Bound states of a network with eight attractive vertices and three leads

The wires are BD, GH of length 1; CE, EG, FI, HJ, HM, IK, KM of length 2; AB, AC, AG, CD, DF, KL of length 3. Half-infinite leads start at G, J and K. A continuous ψ has the energy ∫ψ′² + Σαψ(vertex)², with α = −1 at B, D, E, F, I, J, L and M; α = 0 at A, C, G, H and K. Count the levels λ = −κ² below the continuum, and bound them.

Bounds on λ and κ are rounded outwards (lower ones down, upper ones up), and for the supersolution κ coth κℓ is rounded down and κ/sinh κℓ up. Percentages and factors come from the printed bounds, and are rounded up.

For given vertex values, named after the vertices, the least energy is approached with ψ linear on the wires and nearly constant on the leads:

A² + B²/3 + 7C²/6 + 2D²/3 − F²/6 + 11G²/6 + 2H² − J²/2 + 4K²/3 − 2L²/3 − 2AB/3 − 2AC/3 − 2AG/3 − 2BD − 2CD/3 − CE − 2DF/3 − EG − FI − 2GH − HJ − HM − IK − 2KL/3 − KM
= −(1/2)(J + H)² − (2/3)(L + K/2)² + (1/3)(B − A − 3D)² − (1/6)(F + 2D + 3I)² + (5/2)(H − 2G/5 − M/5)² + (3/2)(I + 2D/3 − K/3)² + (4/3)(K + D/4 − 3M/8)² − (23/80)(M − 10D/23 + 16G/23)² + (2/3)(A − C/2 − 3D/2 − G/2)² − (533/138)(D + 115C/533 + 81G/533)² + (3773/3198)(C − 1599E/3773 − 128G/3773)² − (1599/7546)(E + 3901G/1599)² + (4405/1599)G².

With six negative squares, there are exactly six negative levels.

Cutting every wire at its midpoint lowers all levels, and forcing ψ = 0 at a vertex's neighbours raises the lowest. Either way, each attractive vertex is left at the centre of a star, whose κ solves one equation.

vertex | cut star | pinned star
B | κ[tanh(κ/2) + tanh(3κ/2)] = 1, κ ≤ 0.816 | unbound: Σ1/ℓ = 4/3 ≥ 1
D | κ[tanh(κ/2) + 2 tanh(3κ/2)] = 1, κ ≤ 0.589 | unbound: Σ1/ℓ = 5/3 ≥ 1
E, I, M | κ[2 tanh(κ)] = 1, κ ≤ 0.772 | unbound: Σ1/ℓ = 1 ≥ 1
F | κ[tanh(κ) + tanh(3κ/2)] = 1, κ ≤ 0.714 | κ[coth(2κ) + coth(3κ)] = 1, κ ≥ 0.323
J | κ[1 + tanh(κ)] = 1, κ ≤ 0.64 | κ[1 + coth(2κ)] = 1, κ ≥ 0.398
L | κ[tanh(3κ/2)] = 1, κ ≤ 1.082 | κ[coth(3κ)] = 1, κ ≥ 0.994

So −1.18 ≤ λ₁ ≤ −0.988.

For given vertex values, the least energy plus κ²∫ψ² is a quadratic form. Its matrix Q has the diagonal α + κ×(leads) + Σκ coth κℓ and the off-diagonals −κ/sinh κℓ. At κ = 1, (κ coth κℓ, κ/sinh κℓ) is (1.313, 0.851) for ℓ = 1; (1.037, 0.276) for ℓ = 2; (1.004, 0.100) for ℓ = 3. Rounded down and applied to (1, 1, 1, 1, 1, 1, 1, 1, 1, 1, 2, 50, 1), Q gives

A: 3.012×1 − 0.100×(1 + 1 + 1) = 2.712
B: 1.317×1 − 0.100×1 − 0.851×1 = 0.366
C: 3.045×1 − 0.100×(1 + 1) − 0.276×1 = 2.569
D: 2.321×1 − 0.851×1 − 0.100×(1 + 1) = 1.27
E: 1.074×1 − 0.276×(1 + 1) = 0.522
F: 1.041×1 − 0.100×1 − 0.276×1 = 0.665
G: 4.354×1 − 0.100×1 − 0.276×1 − 0.851×1 = 3.127
H: 3.387×1 − 0.851×1 − 0.276×(1 + 1) = 1.984
I: 1.074×1 − 0.276×(1 + 2) = 0.246
J: 1.037×1 − 0.276×1 = 0.761
K: 4.078×2 − 0.276×(1 + 1) − 0.100×50 = 2.604
L: 0.004×50 − 0.100×2 = 0
M: 1.074×1 − 0.276×(1 + 2) = 0.246

Such a positive vector with no negative row (a supersolution) makes Q positive semidefinite, so λ₁ ≥ −1. In general Q has one negative pivot for each level below −κ². Take the pivots from A to M.

At κ = 0.998 they are 3.01, 1.31, 3.04, 1.76, 1.05, 1.03, 4.27, 3.21, 0.997, 1.01, 4.00, 0.00051, 0.933, and at 0.997 the negative one is L's −0.00048, so −0.9961 ≤ λ₁ ≤ −0.9940.
At κ = 0.648 they are 2.03, 0.794, 2.08, 0.368, 0.431, 0.330, 2.84, 2.34, 0.059, 0.338, 0.355, −0.426, 0.091, and at 0.647 the negative ones are L's −1.2 and M's −0.61, so −0.4200 ≤ λ₂ ≤ −0.4186.
At κ = 0.547 they are 1.77, 0.660, 1.84, −0.132, 0.303, 0.611, 2.31, 2.08, 0.082, 0.149, 0.414, −0.528, 0.041, and at 0.546 the negative ones are D's −0.14, L's −0.66 and M's −0.085, so −0.2993 ≤ λ₃ ≤ −0.2981.
At κ = 0.5 they are 1.66, 0.601, 1.73, −0.393, 0.221, 0.341, 1.91, 1.91, −0.231, 0.063, 3.13, −0.465, 0.0045, and at 0.499 the negative ones are D's −0.40, I's −0.24, L's −0.47 and M's −0.0032, so −0.25000 ≤ λ₄ ≤ −0.24900.
At κ = 0.401 they are 1.44, 0.485, 1.51, −1.03, 0.083, 0.142, −0.228, 6.42, −0.713, 0.014, 1.51, −0.566, 0.101, and at 0.4 the negative ones are D's −1.0, G's −0.28, I's −0.75, K's −3.4 and L's −0.50, so −0.16081 ≤ λ₅ ≤ −0.16000.
At κ = 0.336 they are 1.32, 0.416, 1.38, −1.53, 0.0036, −0.129, 34.8, 2.16, −2.76, −0.189, 2.00, −0.601, 0.0011, and at 0.335 the negative ones are D's −1.5, F's −0.22, I's −2.8, J's −0.19, L's −0.60 and M's −0.00046, so −0.11290 ≤ λ₆ ≤ −0.11222.

Against those upper bounds, κ² of the deepest cut stars overstates the binding energies by at most 18%, 60%, 100%, a factor of 2.4, a factor of 3.8 and a factor of 4.6, and the supersolution, with κ set just above the numerical ground state's, overstates the first by at most 0.61%.